A strict-correlation bound on the ground state of two electrons hopping on 7 sites of a square lattice

A finite lattice model has two spin-½ electrons, at most two per site. The sites are A (1,0), B (0,1), C (1,1), D (2,1), E (1,2), F (2,2), G (3,2):

    A
  B C D
    E F G

The Coulomb pair energy 120/r is rounded to w = 120, 85, 60, 54, 42, 38 at squared distances r² = 1, 2, 4, 5, 8, 10. A pair on one site has w = 180. A trap 24r² around C gives the rounded site energies v = A 24, B 24, C 0, D 24, E 24, F 48, G 120. With n_i counting the particles on site i, the Hamiltonian is Ĥ = T + Σ v_i n_i + W, where W is the total repulsion and T hops with amplitude −t = −10 along the bonds AC, BC, CD, CE, DF, EF, FG. E₀ is its lowest eigenvalue.

Bounds are rounded outwards (lower ones down, upper ones up). Gaps come from the printed numbers.

The pair energies are
    A   B   C   D   E   F   G
A 180  85 120  85  60  54  42
B     180 120  60  85  54  38
C         180 120 120  85  54
D             180  85 120  85
E                 180 120  60
F                     180 120
G                         180

Upper bounds. Without hopping, a best configuration (list of occupied sites) is AE, with repulsion 60 and site energy 48, so E₀ ≤ 108. A trial vector from diagonalizing 49 states of least |S_z| gives E₀ ≤ 92.08, with ⟨n⟩ = A 0.37, B 0.37, C 0.33, D 0.33, E 0.33, F 0.26, G 0.01. Gaps are relative to the 15.92 that hopping gains.

Lower bounds. For any potential u, Ĥ = (T + Σ (v_i + u_i) n_i) + (W − Σ u_i n_i). The first part describes free fermions, and is at least the sum of its lowest filled levels, which are rounded down here. The second is classical, and is at least its minimum over the 28 configurations.
1. Take u = 0. The filled levels sum to −2·11.77 = −23.54. The classical minimum is 38, at BG. So E₀ ≥ 14.46 (gap 488%).
2. Take u = −v, which leaves bare hopping. The filled levels sum to −2·23.59 = −47.18. The classical minimum is 60 + 48 = 108, at AE (tied with BD). So E₀ ≥ 60.82 (gap 196%).
3. Take the mean field of the trial occupations, Σ_{j≠i} w_ij ⟨n_j⟩ + 90⟨n_i⟩, rounded and shifted: u = (40, 40, 93, 56, 56, 45, 0). The filled levels sum to 2·56.22 = 112.44. The classical minimum is 85 − 138 = −53, at CF. So E₀ ≥ 59.44 (gap 205%).
4. Maximize over u, which is Kohn–Sham theory with the strictly correlated functional, and round: u = (45, 45, 95, 56, 56, 31, 0). The filled levels sum to 2·58.33 = 116.66. The classical minimum is 60 − 101 = −41, at AE (tied with BD, CF and CG). So E₀ ≥ 75.66 (gap 103%).

Before u is rounded, mixtures of the free ground states and of the classical minima share one density, A 0.32, B 0.32, C 0.37, D 0.32, E 0.32, F 0.36, G 0.01 (uncertified; rounding makes them total 2.02). The determinant of the filled levels is itself a trial state, with energy at most 112.8, which is worse than not hopping at all. The gap of 16.42 has two sources: the trial vector lies 6.92 above step 4's sum of levels and 9.50 above its classical minimum. Eight of the vector's likeliest configurations are
configuration | repulsion W | Σu | W − Σu above its minimum | probability
BD | 60 | 101 | 0 | 0.209
AE | 60 | 101 | 0 | 0.208
CF | 85 | 126 | 0 | 0.092
BF | 54 | 76 | 19 | 0.083
AF | 54 | 76 | 19 | 0.082
CD | 120 | 151 | 10 | 0.066
CE | 120 | 151 | 10 | 0.066
BC | 120 | 140 | 21 | 0.034

Changing the hopping, with u optimized anew and each gap relative to that hopping's gain:
t | E₀ ≥, with u = 0 | E₀ ≥, best u | E₀ ≤ | gap
2 | 36.6 | 105.385 | 107.542 | 471%
8 | 21.5 | 83.96 | 98.22 | 146%
10 | 14.4 | 75.66 | 92.08 | 103%
20 | −25.8 | 32.49 | 52.82 | 37%
80 | −298.3 | −246.38 | −220.14 | 8.0%
200 | −860.3 | −811.66 | −782.32 | 3.3%